A particle in a floor plan of 16 rectangles

· · · · · A B ·
· · · · C D E ·
· · F G H I J K
L M N O · P · ·

The columns are 1, 2, 2, 2, 3, 1, 1 and 4 wide, and the rows, from the top, 2, 2, 1 and 2 high. Bound the lowest eigenvalue λ of the continuum −∇² in the lettered region, with ψ = 0 on its walls. Is the five-point finite-difference eigenvalue a bound here?

Bounds are rounded outwards (lower ones down, upper ones up). Gaps and percentages come from the printed bounds.

Enlarging the region lowers λ, so the enclosing 16×7 box gives λ ≥ π²(1/256 + 1/49) ≥ 0.2399. Rounding it into a disc of the same area 43 also lowers it (Faber–Krahn), so λ ≥ 2.4048²π/43 ≥ 0.4225. Along a wall-to-wall chord of length ℓ, the kinetic energy is at least π²/ℓ² per unit probability. Summed over the axis-parallel chords through a point, 1/ℓ² is 1/169 + 1/49 = 218/8281 in I; 1/169 + 1/25 = 194/4225 in J; 1/49 + 1/25 = 74/1225 in D; 1/25 + 1/25 = 2/25 in E; 1/169 + 1/9 = 178/1521 in F, G and H; 1/49 + 1/9 = 58/441 in N and O; and no less in A, B, C, K, L, M and P. So λ ≥ 218π²/8281 ≥ 0.2598.

The inscribed 5×3 rectangle CDEHIJ gives λ ≤ 34π²/225 ≤ 1.492. A better trial state mixes the normalized ground states of three rectangles, each extended by zero: u₁ on CDEHIJ (5×3, level 1.492), u₂ on ABDEIJ (2×5, level 2.863) and u₃ on ADIP (1×7, level 10.08). Where they overlap, (∫uᵢuⱼ, ∫∇uᵢ·∇uⱼ) is (0.334, 0.264) for u₁u₂; (0.364, 0.218) for u₁u₃; (0.515, 1.38) for u₂u₃. These are rounded to the safe side, and ψ = 20u₁ + 3u₂ + u₃ has ∫ψ² ≥ 467.73 and ∫|∇ψ|² ≤ 681.327, so λ ≤ 1.457.

Hersch's method gives each shared edge its own number p, and adds p∫ψ² over that edge to the energy on one side and −p∫ψ² on the other, which changes nothing in total. Each rectangle then separates into intervals with these Robin coefficients at their ends (∞ at walls), and λ is at least the lowest rectangle's level. The table gives each interval's two coefficients and its ground state, with rounded constants and coordinates measured within the rectangle, and adds up the exact levels, each rounded down.

rectangle | x ends: ground state | y ends: ground state | level ≥
A | (∞, 0.41): sin(1.80x) | (−1.39, ∞): sinh(1.38(2−y)) | 3.223 − 1.902 = 1.321
B | (−0.41, ∞): sin(1.26(1−x)) | (−0.67, ∞): sinh(0.523(2−y)) | 1.575 − 0.274 = 1.301
C | (∞, −0.07): sin(0.475x) | (0.56, ∞): sin(1.03(2−y)) | 0.225 + 1.068 = 1.293
D | (0.07, 0.68): cos(0.795x − 0.088) | (0.54, 1.39): sin(0.814(2−y) + 0.53) | 0.632 + 0.661 = 1.293
E | (−0.68, ∞): sin(0.949(1−x)) | (0.33, 0.67): cos(0.641y − 0.48) | 0.900 + 0.411 = 1.311
F | (∞, 0.46): sin(1.00x) | (−0.9, ∞): sin(0.542(1−y)) | 1.001 + 0.294 = 1.295
G | (−0.46, −1.2): cosh(1.24x − 0.39) | (0.19, ∞): sin(1.68(1−y)) | −1.532 + 2.833 = 1.301
H | (1.2, −0.12): sin(0.317x + 0.26) | (∞, −0.56): sin(1.10y) | 0.100 + 1.209 = 1.309
I | (0.12, 0.94): cos(0.923x − 0.13) | (2.92, −0.54): sin(0.665y + 0.22) | 0.852 + 0.441 = 1.293
J | (−0.94, 2.92): sinh(0.683(1−x) + 0.24) | (∞, −0.33): sin(1.33y) | −0.467 + 1.761 = 1.294
K | (−2.92, ∞): sinh(2.92(4−x)) | (∞, ∞): sin(πy) | −8.527 + 9.869 = 1.342
L | (∞, −1.36): sinh(1.08x) | (∞, ∞): sin(πy/2) | −1.161 + 2.467 = 1.306
M | (1.36, −1.08): sinh(1.08x + 1.1) | (∞, ∞): sin(πy/2) | −1.160 + 2.467 = 1.307
N | (1.08, −0.31): sin(0.182x + 0.17) | (∞, 0.9): sin(1.12y) | 0.033 + 1.261 = 1.294
O | (0.31, ∞): sin(0.944(2−x)) | (∞, −0.19): sin(0.641y) | 0.891 + 0.411 = 1.302
P | (∞, ∞): sin(πx) | (∞, −2.92): sinh(2.92y) | 9.869 − 8.527 = 1.342

Hence λ ≥ 1.293, set by C, D and I. Subdividing tightens this. Each row below uses the optimal p on its grid for the lower bound, and Rayleigh–Ritz with piecewise biquadratic functions for the upper one. Graded parts grow as 1:3:5:… from both ends.

parts per side | numbers p | functions | lower | upper | gap/upper | time
1 | 19 | 39 | 1.297 | 1.387 | 6.5% | 6 ms
2 equal | 102 | 205 | 1.322 | 1.371 | 3.6% | 30 ms
4 equal | 460 | 921 | 1.342 | 1.366 | 1.8% | 60 ms
8 equal | 1944 | 3889 | 1.353 | 1.364 | 0.81% | 0.2 s
8 graded | 1944 | 3889 | 1.3580 | 1.3629 | 0.36% | 0.3 s
16 graded | 7984 | 15969 | 1.3612 | 1.3627 | 0.11% | 1.2 s

The certificate's 1.293 closes 93% of the gap between Faber–Krahn's 0.4225 and the upper bound 1.3627.

On a box, the five-point Laplacian always underestimates λ. On this region it gives, in floating point:

spacing | inner points | eigenvalue | verdict
1/2 | 123 | 1.3784 | too high
1/3 | 313 | 1.3769 | too high
1/4 | 589 | 1.3741 | too high
1/6 | 1399 | 1.3704 | too high
1/8 | 2553 | 1.3683 | too high
1/12 | 5893 | 1.3662 | too high
1/16 | 10609 | 1.3651 | too high

So it is not a lower bound here.